Relaxation of a shock in a biased exclusion process with up to 2 particles a site

A particle hops from a site with a to a neighbour with b at rate u(a)v(b) times 3/4 to the right and 1/4 to the left, where u(1…2) = 2, 3 and v(0…1) = 4, 3. Detailed balance makes minus the generator similar to a symmetric H = Σhᵢ on the infinite chain. Bound Δ, the infimum of its positive spectrum over finite changes to the empty chain, the full chain and the kink that is empty on the left and full on the right.

All bounds are rounded outwards (lower ones down, upper ones up). The percentage width comes from the printed bounds, as does the percentage after “more than”, which is rounded up.

By occupations, minus the generator has these nonzero blocks on one bond:
01 10: [[2,−2], [−6,6]], eigenvalues 0, 8
02 11 20: [[6,−6,0], [−9,12,−3], [0,−18,18]]/2, eigenvalues 0, 6, 12
12 21: [[9,−9], [−27,27]]/4, eigenvalues 0, 9
The largest eigenvalue of any block is at most 12. The slowest blocks on two bonds are
001 010 100: [[2,−2,0], [−6,8,−2], [0,−6,6]], characteristic polynomial x(x² − 16x + 52), eigenvalues 0, 8 − 2√3, 8 + 2√3
002 011 020 101 110 200: [[6,−6,0,0,0,0], [−9,16,−3,−4,0,0], [0,−18,24,0,−6,0], [0,−12,0,16,−4,0], [0,0,−9,−12,24,−3], [0,0,0,0,−18,18]]/2, eigenvalues 0, 3.77, 7.45, 9.89, 12.5, …
012 021 102 111 120 201 210: [[17,−9,−8,0,0,0,0], [−27,39,0,−12,0,0,0], [−24,0,36,−12,0,0,0], [0,−18,−18,48,−6,−6,0], [0,0,0,−36,45,0,−9], [0,0,0,−36,0,44,−8], [0,0,0,0,−27,−24,51]]/4, eigenvalues 0, 4.33, 9.17, 9.90, 11.1, …
022 112 121 202 211 220: [[12,−12,0,0,0,0], [−18,33,−9,−6,0,0], [0,−27,36,0,−9,0], [0,−36,0,48,−12,0], [0,0,−27,−18,51,−6], [0,0,0,0,−36,36]]/4, eigenvalues 0, 3.92, 7.63, 10.5, 12.7, …

Upper bounds. A lone particle or hole has the band w(1 − (√3/2)cos k), with w = 8 or 9, so Δ ≤ 1.07180. A kink's sector has exactly one zero mode, so by min–max the second level of any truncation is at least Δ. The configurations …0022…, …001122…, …0010122…, …002022…, …0012122… give [[12,−12,0,0,0], [−18,41,−8,−6,−9], [0,−24,49,0,0], [0,−36,0,60,0], [0,−27,0,0,53]]/4, whose lowest level is about 0.823 and whose second is at most 7.08. A droplet, a few particles in the empty chain or holes in the full one, has no zero mode, so its first level counts. It is taken up to translation, at k = 0. Keeping more and more configurations:
sector of | configurations kept | Δ ≤ | seconds, including any abandoned larger truncations
…0022… | 5, 19, 147 | 7.08, 3.63, 1.87 | 0.6
…00122… | 6, 22, 164 | 7.72, 4.25, 1.98 | 0.7
…00200… | 3, 5, 9, 15, 31 | 3.65, 2.61, 2.23, 2.14, 2.11 | 0.03
…002100… | 8, 19, 53, 134, 526 | 4.83, 3.64, 3.19, 3.09, 3.06 | 1
…22022… | 3, 5, 9, 15, 31 | 3.96, 2.85, 2.45, 2.36, 2.34 | 0.05
…220122… | 8, 19, 53, 134, 526 | 5.11, 3.90, 3.44, 3.35, 3.34 | 1

Lower bounds. Let εₘ be the least nonzero level of m consecutive terms with open ends. Terms more than 1 apart commute, so their products are ≥ 0, and ‖h‖ ≤ 12. Squaring the block and adding its translates, as Knabe did, then gives Δ ≥ (mεₘ − 12)/(m − 1), which no length below makes positive. Gosset and Mozgunov's weights j(m + 1 − j) on the terms give (28/27)(ε₆ − 9/7) at m = 6. More flexibly, a semidefinite program makes Σᵢⱼhᵢhⱼ/(m − |i − j|) − γΣhᵢ/m + Y⊗1 − 1⊗Y ≥ 0 on the block, where Y acts on the excited states of m − 1 terms, within each class of strings that they connect. Over all translates Y cancels and only distant products are missing, so H² ≥ γH and Δ ≥ γ.
m | largest matrix | εₘ ≥ | particles in it | Gosset–Mozgunov | unknowns in Y | γ | seconds
2 | 7 | 3.772 | 2 | none | 5 | 1.040 | 0.03
3 | 19 | 2.746 | 2 | none | 57 | 1.07179 | 0.06
4 | 51 | 2.203 | 2 | none | – | not run | 0.01
5 | 141 | 1.885 | 2 | 0.186 | – | not run | 0.05
6 | 393 | 1.684 | 2 | 0.413 | – | not run | 0.5

What mattered at m = 3. Each version of that inequality is limited by a worst block state (uncertified), whose products at distance 0, 1, … add up to about the best γ, in units of its energy. With Y = 0 it has 22, 48, 30% of its energy on successive terms, whereas Y forces equal shares.
version | % of its energy in the leading parts of h, by particles n on the bond | products by distance | γ
Y = 0 | n = 1: 59, n = 2: 41 | 7.188, −6.646, 0.0003 | 0.541
no products beyond distance 1 | n = 1: 100 | 8.000, −6.928 | 1.07179
full | n = 1: 100 | 8.000, −6.928, ≈0 | 1.07179

So 1.07179 ≤ Δ ≤ 1.07180, a width of under 0.001% of the upper bound. No kink or droplet has a positive level more than 0.00094% below the lower of the lone particle's and hole's bands.